The fourth gap of the optical superlattice 2.5 cos 2x − 2.5 cos 8x

An atom on the infinite line has H = −d²/dx² + V with V = 2.5 cos 2x − 2.5 cos 8x, of period π, in recoil units. Bound the gap between bands 4 and 5.

Bounds are rounded outwards (lower ones down, upper ones up). Percentages, and bounds on the gap for this V, come from the printed numbers.

V is even, so by Floquet theory gap n lies between the levels aₙ and bₙ that grow out of cos nx and sin nx. Here they are a₄ and b₄, of period π. Adding the amplitudes gives V ≥ v = −5.

a₄ is the third level among 1, cos 2x, cos 4x, …, where
V × 1 = 2.5 cos 2x − 2.5 cos 8x
V cos 2x = 1.25 + 1.25 cos 4x − 1.25 cos 6x − 1.25 cos 10x
V cos 4x = 1.25 cos 2x − 1.25 cos 4x + 1.25 cos 6x − 1.25 cos 12x
Twice the mean of f(H − E)g, for f and g up to cos 4x, is the matrix

  [−2E, 2.5, 0]
  [2.5, 4 − E, 1.25]
  [0, 1.25, 14.75 − E]

At E = 14.897 its pivots in Gaussian elimination (exact in sign) are −29.8, −10.7 and −0.000797. As three are negative, min–max gives a₄ < 14.897. On the omitted waves H − E ≥ q² + v − E, where q ≥ 6 is the wave number. So the Schur complement is at least the matrix minus Σ uuᵀ/(q² + v − E), with u each wave's column of couplings. For the lower bound take E = 14.81:

omitted | u | denominator
cos 6x | (0, −1.25, 1.25) | 36 − 5 − 14.81 = 16.19
cos 8x | (−2.5, 0, 0) | 64 − 5 − 14.81 = 44.19
cos 10x | (0, −1.25, 0) | 100 − 5 − 14.81 = 80.19
cos 12x | (0, 0, −1.25) | 144 − 5 − 14.81 = 124.19

The entries that change are
(1, 1): −29.62 − 6.25/44.19 ≈ −29.761435
(2, 2): −10.81 − 1.5625/16.19 − 1.5625/80.19 ≈ −10.925995
(2, 3): 1.25 + 1.5625/16.19 ≈ 1.346510
(3, 3): −0.06 − 1.5625/16.19 − 1.5625/124.19 ≈ −0.169092

The pivots become −29.8, −10.7 and 0.000103. As only two are negative, a₄ ≥ 14.81.

b₄ is the second level among sin 2x, sin 4x, sin 6x, …, where
V sin 2x = 1.25 sin 4x + 1.25 sin 6x − 1.25 sin 10x
V sin 4x = 1.25 sin 2x + 1.25 sin 4x + 1.25 sin 6x − 1.25 sin 12x
V sin 6x = 1.25 sin 2x + 1.25 sin 4x + 1.25 sin 8x − 1.25 sin 14x
Up to sin 6x the matrix is

  [4 − E, 1.25, 1.25]
  [1.25, 17.25 − E, 1.25]
  [1.25, 1.25, 36 − E]

At E = 17.269 its pivots are −13.3, 0.0988 and −0.0945. As two are negative, b₄ < 17.269. For the lower bound take E = 17.255:

omitted | u | denominator
sin 8x | (0, 0, 1.25) | 64 − 5 − 17.255 = 41.745
sin 10x | (−1.25, 0, 0) | 100 − 5 − 17.255 = 77.745
sin 12x | (0, −1.25, 0) | 144 − 5 − 17.255 = 121.745
sin 14x | (0, 0, −1.25) | 196 − 5 − 17.255 = 173.745

The entries that change are
(1, 1): −13.255 − 1.5625/77.745 ≈ −13.275098
(2, 2): −0.005 − 1.5625/121.745 ≈ −0.017834
(3, 3): 18.745 − 1.5625/41.745 − 1.5625/173.745 ≈ 18.698577

The pivots become −13.3, 0.0999 and 0.0854. As only one is negative, b₄ ≥ 17.255.

So 2.358 ≤ b₄ − a₄ ≤ 2.459. With other numbers of waves in each sector:

waves | a₄ | b₄ | uncertainty/gap | time
3 | [14.810, 14.897] | [17.255, 17.269] | 4.2% | 3 ms
4 | [14.827, 14.840] | [17.255, 17.269] | 1.1% | 5 ms
5 | [14.827, 14.840] | [17.255, 17.269] | 1.1% | 2 ms
6 | [14.827, 14.840] | [17.255998, 17.256060] | 0.54% | 2 ms
7 | [14.827595, 14.827630] | [17.25600050, 17.25600095] | 0.0015% | 2 ms
8 | [14.82759688, 14.82759731] | [17.25600050, 17.25600091] | 3.5×10⁻⁵% | 3 ms

The gap therefore lies in [2.42840319, 2.42840403].

Perturbatively, a₄ − b₄ is about twice the amplitude for scattering from wave number −4 to 4. Keeping only forward steps:
−4 → −2 → 0 → 2 → 4: 1.25×1.25×1.25×1.25/(12×16×12) ≈ 0.00106
−4 → 4: −1.25
Twice their sum is about −2.50, which is 1.03 times the true value.

Changing one amplitude:

amplitude of cos 8x | a₄ − b₄
2.5 | [2.43, 2.44]
0 | [0.00209, 0.00210]
−1.25 | [−1.22, −1.21]
−2.5 | [−2.43, −2.42]
−5 | [−4.86, −4.85]
−7.5 | [−7.29, −7.28]

The change of sign proves that gap 4 closes for some amplitude between −1.25 and 0.